Hydrogen in a spherical cavity: local-energy bounds

In atomic units, H = −½∇² − 1/r acts in the 3D continuum region r < 2, with ψ = 0 at r = 2. Bound E, the second level with ℓ = 1, from both sides. Levels are counted within that sector.

Bounds, including intermediate ones, are rounded outwards (lower ones down, upper ones up). Gaps and shortfalls come from the printed numbers.

Removing the wall at r = 2 lowers every level, to the Coulomb level n = 1 + 2 = 3, so E ≥ −1²/(2·3²) ≥ −0.05556. A share 0.13 of the kinetic energy holds −1/r above its level n = 2, −0.125/0.13. The other 0.87 sees the empty cavity, whose second level exceeds 7.459, so E ≥ 0.87·7.459 − 0.125/0.13 ≥ 5.527. The tangent 1/r ≤ (11/32)/r² + 8/11 turns the empty cavity's Bessel order 3/2 into 5/4. That function's second positive zero exceeds 7.372, so E ≥ 7.372²/8 − 8/11 ≥ 6.066.

Put r = 2x and write the radial function as r f(x). On 0 < x < 1,
  Hf = [−x f″ − 4f′ − 4f]/(8x).
The boundary condition is f(1) = 0. Any such f with one simple node and a bounded local energy e = Hf/f is the second eigenfunction of H − e, with eigenvalue 0, so E lies between the extremes of e. The node is put at x = 9/16. For e to stay finite, f needs f′(0) = −f(0) (the cusp), f″(1) = −4f′(1) and f″(9/16) = −(64/9)f′(9/16).

The simplest choice is f = 135594 − 135594x − 986499x² + 2205147x³ − 1621720x⁴ + 403072x⁵ = (1 − x)(9 − 16x)(15066 + 26784x − 61995x² + 25192x³). Then e = (578187 − 379850x − 50384x²)/(60264 + 107136x − 247980x² + 100768x³), which is least near x = 0.56 and greatest at x = 0, so 5.80 ≤ E ≤ 9.60.

Degree 7 allows:
  f = (1 − x)(9 − 16x)(405 + 720x − 466x² − 2490x³ + 2838x⁴ − 860x⁵) = 3645 − 3645x − 15714x² + 760x³ + 80336x⁴ − 118530x⁵ + 66908x⁶ − 13760x⁷,
  f′ = −3645 − 31428x + 2280x² + 321344x³ − 592650x⁴ + 401448x⁵ − 96320x⁶,
  f″ = −31428 + 4560x + 964032x² − 2370600x³ + 2007240x⁴ − 577920x⁵,
  8x·Hf = 171720x + 49176x² − 2252448x³ + 4419856x⁴ − 3138912x⁵ + 695568x⁶ + 55040x⁷,
  e = (2385 + 7308x − 15224x² + 6106x³ + 430x⁴)/(405 + 720x − 466x² − 2490x³ + 2838x⁴ − 860x⁵).
Expand both polynomials in x^j(1 − x)^(5 − j):
j | numerator | denominator | ratio
0 | 2385 | 405 | 5.89
1 | 19233 | 2745 | 7.01
2 | 37858 | 6464 | 5.86
3 | 28132 | 4482 | 6.28
4 | 8127 | 1365 | 5.95
5 | 1005 | 147 | 6.84
The denominators are positive, so f has no other zero and e is a weighted mean of the ratios. Rows 2 and 1, rounded outwards, prove 5.85 ≤ E ≤ 7.01.

Degree 9 does better:
  f = (1 − x)(9 − 16x)(1782 + 3168x − 2738x² − 6350x³ + 1636x⁴ + 8086x⁵ − 6283x⁶ + 1336x⁷) = 16038 − 16038x − 75330x² + 61988x³ + 129666x⁴ − 69726x⁵ − 232521x⁶ + 298475x⁷ − 133928x⁸ + 21376x⁹,
  f′ = −16038 − 150660x + 185964x² + 518664x³ − 348630x⁴ − 1395126x⁵ + 2089325x⁶ − 1071424x⁷ + 192384x⁸,
  f″ = −150660 + 371928x + 1555992x² − 1394520x³ − 6975630x⁴ + 12535950x⁵ − 7499968x⁶ + 1539072x⁷,
  8x·Hf = 817452x − 814464x² − 3878600x³ + 2270376x⁴ + 12835038x⁵ − 19963166x⁶ + 10591764x⁷ − 1772896x⁸ − 85504x⁹,
  e = (45414 + 80902x − 71486x² − 216266x³ + 239405x⁴ − 59578x⁵ − 2672x⁶)/(7128 + 12672x − 10952x² − 25400x³ + 6544x⁴ + 32344x⁵ − 25132x⁶ + 5344x⁷).
Expand both polynomials in x^j(1 − x)^(7 − j):
j | numerator | denominator | ratio
0 | 45414 | 7128 | 6.371
1 | 398800 | 62568 | 6.374
2 | 1367620 | 214768 | 6.368
3 | 2229324 | 359400 | 6.203
4 | 1867011 | 298344 | 6.258
5 | 813405 | 129824 | 6.265
6 | 177203 | 28756 | 6.162
7 | 15719 | 2548 | 6.169
Rows 6 and 1 prove 6.162 ≤ E ≤ 6.374.

The next level in the sector is Δ ≈ 7.24 higher. Polynomials that share a numerical solution's node, near x = 0.5641, are fitted to flatten e about its energy. Checked exactly, they give:
degree | lower | upper | gap/Δ | seconds
7 | 6.16 | 6.38 | 0.030 | 0.01
9 | 6.2644 | 6.2731 | 0.0012 | 0.01
11 | 6.26890 | 6.26910 | 2.8e-5 | 0.02
13 | 6.2690011 | 6.2690044 | 4.6e-7 | 0.03

At E ≈ 6.269 the eigenfunction's series begins 1 − x − 4.62x² + 3.81x³ + 7.72x⁴ − 5.55x⁵, and f/16038 begins 1 − x − 4.70x² + 3.87x³ + 8.08x⁴ − 4.35x⁵. The printed f of degree 9 has ⟨r⟩ ≈ 1.073, against 1.073 for the eigenfunction (both uncertified). Its bounds are 0.029 Δ apart, while its mean energy is only 1.3e-6 Δ above E (from unrounded values). With the node held at 9/16, the fit of degree 13 gives only 6.20 ≤ E ≤ 6.33, a gap of 0.018 Δ. The comparison bounds fall short of the best upper bound by 0.87 Δ (free atom), 0.10 Δ (shared kinetic energy) and 0.028 Δ (inverse-square tangent).

Local-energy bounds on the lowest level at four values of ℓ:
ℓ | lower | upper
0 | −0.1251 | −0.1249
1 | 1.5760 | 1.5761
2 | 3.3275 | 3.3276
3 | 5.3420 | 5.3421
So E lies above the lowest levels of ℓ = 0, 1, 2 and 3.